Density-matrix conditions for an 11-site piece of the triangular lattice in the Hubbard model

The sites, with one orbital each, lie on a triangular grid:

   1   2   3       4
 5   6       7   8   9
          10      11

The 14 nearest-neighbour bonds are 1–2–3, 5–6, 7–8–9, 1–5, 1–6, 2–6, 3–7, 4–8, 4–9, 7–10, 8–11 and 9–11. The Hamiltonian is H = −Σ tᵢⱼhᵢⱼ + U Σ nᵢ↑nᵢ↓, where hᵢⱼ = Σσ (c†ᵢσ cⱼσ + h.c.) hops along a bond. The hopping tᵢⱼ is 0.3 on 3–7, and 1 on the other bonds, with U = 12.

We bound E₀, the lowest energy of this finite lattice model with six electrons and any spin, by minimizing ⟨H⟩ under conditions that every two-electron density matrix obeys. The dual solutions are verified in interval arithmetic.

Bounds are rounded outwards (lower ones down, upper ones up). Gaps, gains and their percentages come from the printed numbers.

The one-electron levels are −2.710, −2.640, −1.118, −0.682, 0, 0.508, 0.644, 1, 1.354, 1.756 and 1.888, so six free electrons close a shell below a gap of 0.436. The best determinant found, with Sᶻ = 1, gives E₀ ≤ −7.249 and a Lanczos vector of spin 0 over 27,225 determinants gives E₀ ≤ −9.556, a correlation energy of 2.307.

Averaged over spin rotations and the four permutations of the sites that preserve H, the one- and two-electron density matrices have 2023 distinct entries, which fix ⟨H⟩ and are tied by ⟨Σnᵢ⟩ = 6 and ⟨c†c(Σnᵢ − 6)⟩ = 0. Condition D asks for ⟨A†A⟩ ≥ 0 for every combination A of products cc, which gives blocks of 66 singlet and 55 triplet pairs. Alone, it lets all 15 electron pairs take the ground state of two electrons with the one-body terms divided by 5. That energy is at least −1.0701 for a singlet and −1.0701 for a triplet, so E₀ ≥ 15×(−1.0701) = −16.0515. This puts 3.14 electrons in one orbital.

Q does the same for c†c†, and G for c†c less a constant, with 121 charge and 121 spin operators. T1 and T2 ask for ⟨A†A + AA†⟩ ≥ 0 with A made of ccc or of c†cc, in which three-electron terms cancel. Here their terms lie on at most two sites or on one of the 17 connected triples. Symmetry splits the blocks further.

conditions | largest block | seconds | E₀ ≥ | gap/correlation energy
DQ | 47 | 3.1 | −11.626 | 90%
DG | 83 | 5.0 | −9.973 | 18%
DQG | 83 | 8.0 | −9.863 | 13%
DQG + T1 | 96 | 7.9 | −9.779 | 9.7%
DQG + T2 terms within a bond | 83 | 5.7 | −9.837 | 12%
DQG + T2 terms on any two sites | 231 | 8.8 | −9.691 | 5.9%
DQG + T1 + T2 | 297 | 20 | −9.612 | 2.4%

The optima found violate the missing conditions by these lowest eigenvalues, for A with a unit vector of coefficients over distinct products of spin orbitals.

optimum | Q (singlet, triplet) | G (charge, spin) | T1 (spin ½, 3/2) | T2 (spin ½, 3/2)
D | −2.0, −2.0 | −6.0, −6.3 | −2.0, −0.50 | −3.2, −2.8
DQ | imposed | −0.15, −0.31 | −0.047, −0.024 | −0.31, −0.31
DG | −0.060, ≥ 0 | imposed | −0.061, ≥ 0 | −0.066, −0.019
DQG | imposed | imposed | −0.020, ≥ 0 | −0.035, −0.014
DQG + T1 | imposed | imposed | imposed | −0.033, −0.013

A most violated T2 operator at the DQG optimum has 3%, 61% and 36% of its weight on one, two and three sites. Of the 0.251 that T1 and T2 gain together, T1 alone brings 33% and T2 within bonds 10%. Taking one block out of DQG lowers its unrounded bound by 9.120 for D's singlets, 0.600 for G's spin block, 0.110 for Q's singlets, 0.037 for G's charge block and 0.013 for D's triplets, and by under 0.001 for Q's triplets. Some of the uncertified optimal moments compare with the symmetry-averaged trial state's as follows.

moment | DQ | DQG | all five | trial state
⟨n₁⟩ | 0.581 | 0.572 | 0.577 | 0.582
⟨n₂⟩ | 0.561 | 0.550 | 0.523 | 0.514
⟨n₃⟩ | 0.501 | 0.635 | 0.697 | 0.732
⟨n₄⟩ | 0.454 | 0.470 | 0.458 | 0.451
⟨n₅⟩ | 0.517 | 0.548 | 0.541 | 0.541
⟨n₁↑n₁↓⟩ | 0.002 | 0.010 | 0.012 | 0.013
⟨n₂↑n₂↓⟩ | 0.001 | 0.007 | 0.008 | 0.008
⟨n₃↑n₃↓⟩ | 0.0002 | 0.001 | 0.001 | 0.002
⟨n₄↑n₄↓⟩ | 0.0002 | 0.003 | 0.004 | 0.004
⟨n₅↑n₅↓⟩ | 0.0005 | 0.005 | 0.006 | 0.007
⟨h₁₂⟩ | 0.848 | 0.743 | 0.730 | 0.720
⟨h₁₅⟩ | 0.953 | 0.864 | 0.877 | 0.889
⟨h₁₆⟩ | 1.034 | 0.903 | 0.914 | 0.922
⟨h₂₃⟩ | 0.738 | 0.772 | 0.737 | 0.718
⟨h₃₇⟩ | 0.788 | 0.496 | 0.456 | 0.387
⟨S₁·S₂⟩ | −0.175 | −0.105 | −0.090 | −0.084
⟨S₁·S₅⟩ | −0.215 | −0.132 | −0.142 | −0.147
⟨S₁·S₆⟩ | −0.295 | −0.174 | −0.186 | −0.194
⟨S₂·S₃⟩ | −0.088 | −0.057 | −0.042 | −0.034
natural occupation 2 | 1.937 | 1.773 | 1.747 | 1.740
natural occupation 3 | 1.614 | 1.300 | 1.296 | 1.290
natural occupation 4 | 0.160 | 0.507 | 0.601 | 0.656
natural occupation 5 | 0.063 | 0.121 | 0.120 | 0.121

As U varies, the first three rungs give these lower bounds.

U | best determinant | trial spin | E₀ ≤ | DQ | DG | DQG | last gap/correlation energy
−4 | −17.430 | 0 | −18.714 | −61.683 | −18.892 | −18.813 | 7.7%
1 | −12.0401 | 0 | −12.1432 | −12.362 | −12.1580 | −12.1509 | 7.5%
2 | −11.274 | 0 | −11.571 | −12.108 | −11.627 | −11.604 | 11%
4 | −10.021 | 0 | −10.808 | −11.876 | −10.964 | −10.908 | 13%
8 | −8.056 | 0 | −9.984 | −11.700 | −10.298 | −10.204 | 11%
16 | −6.856 | 0 | −9.299 | −11.585 | −9.785 | −9.668 | 15%